Freezing one spin at a time: a lower bound for a 12-site piece of the triangular lattice in the Hubbard model

The sites, with one orbital each, lie on a triangular grid:

           1
 2   3   4   5   6   7
   8   9          10  11
    12

The 18 nearest-neighbour bonds are 2–3–4–5–6–7, 8–9, 10–11, 1–4, 1–5, 2–8, 3–8, 3–9, 4–9, 6–10, 7–10, 7–11, 8–12 and 9–12. The Hamiltonian is H = −t Σ hᵢⱼ + U Σ nᵢ↑nᵢ↓, where hᵢⱼ = Σσ (c†ᵢσ cⱼσ + h.c.) hops along a bond. Here t = 1 and U = 2, so energies are in units of t.

We bound E₀, the lowest energy of this finite lattice model with 12 electrons, from below using only 12×12 matrices.

Bounds are rounded outwards (lower ones down, upper ones up), unless marked “about”. Gaps and percentages come from the printed numbers.

The one-electron levels are −3.353, −2.674, −1.903, −0.618, −0.322, 0.154, 1 (twice), 1.371, 1.618, 1.726 and 2, so 12 free electrons close a shell below a gap of 0.846. Minimizing the one-body part and the interaction separately gives about −17.43. From above, the best determinant found, which breaks spin symmetry with |n↑ − n↓| up to 0.14, gives −11.233 and a Lanczos vector of spin 0 over 853,776 determinants gives E₀ ≤ −11.915, a correlation energy of 0.682.

Every multiplet has a state with six electrons of each spin. Write H = H↑ + H↓, where H↑ has the up spins' one-body terms and half of the interaction. The down electrons don't move in H↑ (a Falicov–Kimball model), so its minimum is found by freezing them on six sites, raising those by 1, and filling the lowest six levels. H↓ has the same minimum. There are 924 patterns, in 408 symmetry classes, and all were bounded in interval arithmetic in 0.02 s. These are the lowest eight and the highest two. A bond is cut if just one of its ends holds a frozen electron.

frozen on | equivalent patterns | bonds cut | moving electrons there | energy ≥
{3, 5, 7, 8, 9, 10} | 1 | 13 | 1.80 | −6.5759
{3, 4, 5, 7, 8, 10} | 2 | 13 | 1.83 | −6.5563
{1, 3, 7, 8, 9, 10} | 1 | 12 | 1.85 | −6.5031
{1, 3, 4, 7, 8, 10} | 2 | 12 | 1.87 | −6.4911
{1, 3, 5, 7, 8, 10} | 2 | 13 | 1.93 | −6.4775
{1, 4, 5, 7, 8, 10} | 1 | 11 | 2.01 | −6.4513
{3, 4, 7, 8, 9, 10} | 1 | 10 | 2.04 | −6.4343
{3, 5, 7, 8, 10, 11} | 2 | 11 | 2.03 | −6.4338
{1, 2, 3, 6, 11, 12} | 2 | 13 | not unique | −5.5836
{1, 2, 5, 6, 11, 12} | 1 | 10 | 2.80 | −5.5742

With {3, 5, 7, 8, 9, 10} frozen, the filled levels are −2.751, −2.121, −1.517, −0.414, −0.177 and 0.405, and the next is 1.489. No pattern cuts more than its 13 bonds. Before rounding, the filled levels add up to the table's first energy, so E₀ ≥ 2×(−6.5759) = −13.1518. That closes 78% of the distance from −17.43 to the upper bound and leaves 181% of the correlation energy.

Nothing yet makes the frozen and the moving electrons share one density, as the two spins do at Sᶻ = 0 in any multiplet. Adding Σ wᵢ(nᵢ↑ − nᵢ↓) to H↑ and subtracting it from H↓ leaves H unchanged, and keeps the halves mirror images. A moving electron now pays wᵢ and a frozen one −wᵢ. The table gives mean densities per spin and site for the pattern above, each rounded on its own, and tuned values of w, with w₁ = 0.

equivalent sites | frozen | moving | trial state | w
1 | 0 | 0.72 | 0.53 | 0
2, 12 | 0 | 0.74 | 0.56 | 0.15
3, 9 | 1 | 0.36 | 0.51 | 0.07
4 | 0 | 0.60 | 0.50 | 0.06
5 | 1 | 0.29 | 0.50 | −0.01
6 | 0 | 0.71 | 0.58 | 0.09
7, 10 | 1 | 0.25 | 0.36 | −0.16
8 | 1 | 0.30 | 0.48 | 0.02
11 | 0 | 0.69 | 0.55 | 0.01

lowest patterns now | bonds cut | filled levels' sum ≥ | Σw over the pattern | energy ≥
{1, 3, 6, 7, 8, 9} | 12 | −6.0313 | 0.09 | −6.1213
{2, 3, 5, 7, 8, 9} | 10 | −5.9776 | 0.14 | −6.1176
{3, 4, 5, 7, 8, 9} | 10 | −6.0673 | 0.05 | −6.1173
{1, 3, 6, 8, 9, 11} | 13 | −5.8539 | 0.26 | −6.1139
{1, 2, 3, 6, 8, 9} | 9 | −5.7133 | 0.4 | −6.1133
{2, 4, 5, 7, 10, 12} | 13 | −6.0831 | 0.03 | −6.1131

So E₀ ≥ 2×(−6.1213) = −12.2426, and the gap shrinks by 74%, to 48% of the correlation energy. For other U and electron numbers N the same steps give:

U | N | a lowest pattern at w = 0 | bonds cut | E₀ ≥ | with tuned w | E₀ ≤ (determinant)
−4 | 12 | {1, 2, 4, 6, 11, 12} | 13 | −34.093 | −33.295 | −31.364
0.5 | 12 | {3, 5, 7, 8, 9, 10} | 13 | −16.226 | −15.941 | −15.871
4 | 12 | {3, 5, 7, 8, 9, 10} | 13 | −10.093 | −9.242 | −6.512
8 | 12 | {3, 5, 7, 8, 9, 10} | 13 | −6.369 | −5.846 | −3.267
16 | 12 | {3, 4, 5, 7, 8, 10} | 13 | −3.381 | −3.180 | −1.622
2 | 6 | {2, 11, 12} | 6 | −15.163 | −14.558 | −14.249
2 | 8 | {1, 6, 8, 11} | 11 | −15.400 | −15.127 | −14.437
2 | 10 | {1, 3, 7, 8, 10} | 12 | −14.864 | −14.424 | −13.457
2 | 14 | {3, 4, 6, 7, 8, 9, 10} | 9 | −9.404 | −8.687 | −7.643
2 | 16 | {2, 3, 4, 5, 6, 8, 9, 12} | 4 | −4.681 | −3.631 | −2.655
2 | 18 | {1, 2, 3, 4, 5, 6, 7, 8, 9} | 5 | 1.685 | 2.290 | 2.876